Spin conditions in density-matrix bounds: FeSi, (10e, 9o)

The bond length is set to 2.15 Å. H is the Coulomb Hamiltonian of 10 electrons in the 9 natural orbitals of a CASSCF/cc-pVTZ solution, averaged equally over ⁵B₂ and ³A₂, with 15 inner orbitals (9 a₁, 3 b₁, 3 b₂) kept full. This finite model is defined by its integrals in double precision, and its lower bounds say nothing about the continuum.

Orbitals (C2v labels; main atomic weights):
1 (a₁): σ; Si 3p 53%, Fe 4s 33%
2 (b₁): π; Fe 3d 79%, Si 3p 20%
3 (b₂): π; Fe 3d 71%, Si 3p 27%
4 (a₁): σ on Fe; Fe 3d 84%, Fe 4s 15%
5 (a₁), 6 (a₂): Fe 3dδ
7 (b₁): π*; Si 3p 73%, Fe 3d 21%
8 (b₂): π*; Si 3p 65%, Fe 3d 28%
9 (a₁): σ*; Si 3p 44%, Fe 4s 43%

The determinant Φ with occupations |222111100⟩ and unpaired spins up lies at −1551.1230 hartree. E is H's lowest quintet eigenvalue, in millihartree (mEh) from there, and −E will be called the correlation energy. How much does each way of imposing the spin tighten the lower bound, and can the bounds order the quintet and the triplet of this H?

Energy bounds are rounded outwards (lower ones down, upper ones up). The gaps and percentages that follow come from the printed numbers.

⟨H⟩ is linear in the one- and two-electron density matrices (the moments), so its minimum under conditions that every state obeys is a lower bound, here certified in interval arithmetic. The minimizing moments are called the optimum. With annihilators a, occupations n = a†a and their total N, ⟨B†B⟩ ≥ 0 for any linear combination B of monomials aa (D), a†a† (Q) or a†a (G). For aaa (T1) or a†aa (T2), the three-electron terms cancel in ⟨B†B + BB†⟩ ≥ 0. T2′ is ⟨B†B + CC†⟩ ≥ 0, where C is of type a†aa and B adds single annihilators to it.

Full CI (670 ⁵B₂ functions) gives a state Ψ with the leading weights |222111100⟩ 0.547, |221111110⟩ 0.138, |220111120⟩ 0.059, |122111101⟩ 0.050, |211111210⟩ 0.049, |022111102⟩ 0.030 and occupations 1.766, 1.887, 1.543, 1.011, 1.003, 1.003, 1.104, 0.459, 0.225. With such a weight, Φ may lie well above the Hartree–Fock determinant, which would make relative gaps look smaller. Another quintet lies at most about 0.75 mEh higher, so an optimum may resemble a mixture of states more than Ψ. Ψ proves E ≤ −195.07 and is numerically exact, so a lower bound's gap to that is its own slack. The lowest singlet (¹A₂, led by |122221000⟩ 0.119, |122121001⟩ 0.099) is at most −144.5, the lowest triplet (³A₂, led by |222211000⟩ 0.342, |212211100⟩ 0.169) is at most −215.33, the lowest septet (⁷B₂, led by |221111110⟩ 0.671, |211111210⟩ 0.079) is at most −170.2 and the lowest nonet (⁹B₂, led by |121111111⟩ 0.859, |111111211⟩ 0.141) is at most −128.4.

With only ⟨X(N − 10)⟩ = 0, for X = 1 or a†a, every spin is admitted, so the triplet caps the bound at −215.33. ⟨X(S_z − 2)⟩ = 0 admits every S ≥ 2. ⟨S²⟩ = 6 on spin-averaged moments admits mixtures, such as 3/5 triplet and 2/5 septet (3/5×2 + 2/5×12 = 6). Those trial states give 3/5×(−215.33) + 2/5×(−170.2) ≈ −197.3, which is close to E. One can also fix ⟨S²⟩ together with any S_z of the quintet. In the top component, S_z = 2, which is Ψ's and has 7 ↑ and 3 ↓ electrons, ⟨S₋S₊⟩ = 6 − 2×3 = 0, so ⟨XS₊⟩ = 0 as well.

Lower bounds on E, with gaps over the correlation energy (– was not run):
imposed | moments | DQG | DQG+T1 | DQG+T1+T2′ | seconds | ⟨S²⟩ at DQG
no spin | 498 | −277.2 (42%) | −265.6 (36%) | −236.1 (21%) | 0.2/0.4/3.1 | 2.47
S², averaged | 498 | −269.9 (38%) | −252.6 (29%) | −232.1 (19%) | 0.1/0.3/2.5 | 6.00
S_z = 2 alone | 1,279 | −239.9 (23%) | −223.1 (14%) | – | 1.0/1.9 | 7.33
S², S_z = 0 | 1,279 | −269.8 (38%) | −252.4 (29%) | – | 1.0/1.7 | 6.00
S², S_z = 1 | 1,279 | −265.1 (36%) | −247.7 (27%) | – | 0.9/1.7 | 6.00
S², S_z = 2, S₊ | 1,279 | −234.4 (20%) | −215.6 (11%) | −203.32 (4.2%) | 0.9/1.8/15 | 6.00

The top component closes 47% of the averaged DQG gap.

With S_z = 2 alone, the DQG optimum breaks ⟨XS₊⟩ = 0 for X = a†₄↓a₄↑.
term of XS₊ | Ψ | that optimum
a†₁↑a†₄↓a₄↑a₁↓ | −0.019 | 0.008
a†₂↑a†₄↓a₄↑a₂↓ | −0.008 | 0.018
a†₃↑a†₄↓a₄↑a₃↓ | −0.016 | 0.006
n₄↓ − n₄↑n₄↓ | 0.048 | 0.091
a†₄↓a†₅↑a₅↓a₄↑ | 0.042 | 0.070
a†₄↓a†₆↑a₆↓a₄↑ | 0.042 | 0.071
a†₄↓a†₇↑a₇↓a₄↑ | −0.038 | 0.034
a†₄↓a†₈↑a₈↓a₄↑ | −0.035 | 0.036
a†₄↓a†₉↑a₉↓a₄↑ | −0.016 | −0.008
sum | 0.000 | 0.326

Even in the top component, the DQG optimum violates T1, for example on orbitals 2 [π] and 7 [π*]. For B = a₇↓a₇↑a₂↓ (braces are anticommutators), {B†, B} = n₂↓n₇↑n₇↓ + (1−n₂↓)(1−n₇↑)(1−n₇↓) = 1 − n₂↓ − n₇↑ − n₇↓ + n₂↓n₇↑ + n₂↓n₇↓ + n₇↑n₇↓ has the mean 0.016 in Ψ, but −0.025 in that optimum. Alone, this inequality gives E ≥ −234.2, closing 0.5% of the gap.

There too, the DQG optimum violates T2, for example on orbitals 1 [σ], 3 [π], 8 [π*] and 9 [σ*]. Take B₁ = a†₁↑a₈↑a₃↓ and B₂ = a†₉↓a₈↓a₃↓.
rounded mean of | Ψ | DQG
{B₁†, B₁} = (1−n₁↑)n₃↓n₈↑ + n₁↑(1−n₃↓)(1−n₈↑) = n₁↑ − n₁↑n₃↓ − n₁↑n₈↑ + n₃↓n₈↑ | 0.058 | 0.042
{B₂†, B₂} = n₃↓n₈↓(1−n₉↓) + (1−n₃↓)(1−n₈↓)n₉↓ | 0.021 | 0.014
{B₁†, B₂} = [n₃↓ + (1−n₃↓)]a†₈↑a†₉↓a₈↓a₁↑ = a†₈↑a†₉↓a₈↓a₁↑ | −0.017 | −0.031
In the last column the cross term's size exceeds the Cauchy–Schwarz limit √(0.042×0.014) = 0.024. For B = B₁ + 2B₂, ⟨B†B + BB†⟩ = 0.042 + 4×0.014 − 4×0.031 = −0.026, against 0.074 in Ψ. Alone, this 2×2 block gains next to nothing.

With averaged moments, the DQG optimum violates T1, for example on orbitals 3 [π] and 8 [π*]. For B = a₈↓a₈↑a₃↑, {B†, B} = n₃↑n₈↑n₈↓ + (1−n₃↑)(1−n₈↑)(1−n₈↓) = 1 − n₃↑ − n₈↑ − n₈↓ + n₃↑n₈↑ + n₃↑n₈↓ + n₈↑n₈↓ has the mean 0.003 in the averaged Ψ, but −0.035 in that optimum.

The triplet is bounded with averaged moments and ⟨S²⟩ = 2. With the top component's bounds and the two trial energies, that encloses its height above the quintet.
conditions | triplet ≥ | at least | at most
DQG | −277.0 | −277.0 − (−195.07) = −81.93 | −215.33 − (−234.4) = 19.07
DQG+T1 | −265.6 | −265.6 − (−195.07) = −70.53 | −215.33 − (−215.6) = 0.27
DQG+T1+T2′ | −234.20 | −234.20 − (−195.07) = −39.13 | −215.33 − (−203.32) = −12.01
DQG+T1+T2′ proves that the triplet is the lower of the two in these orbitals.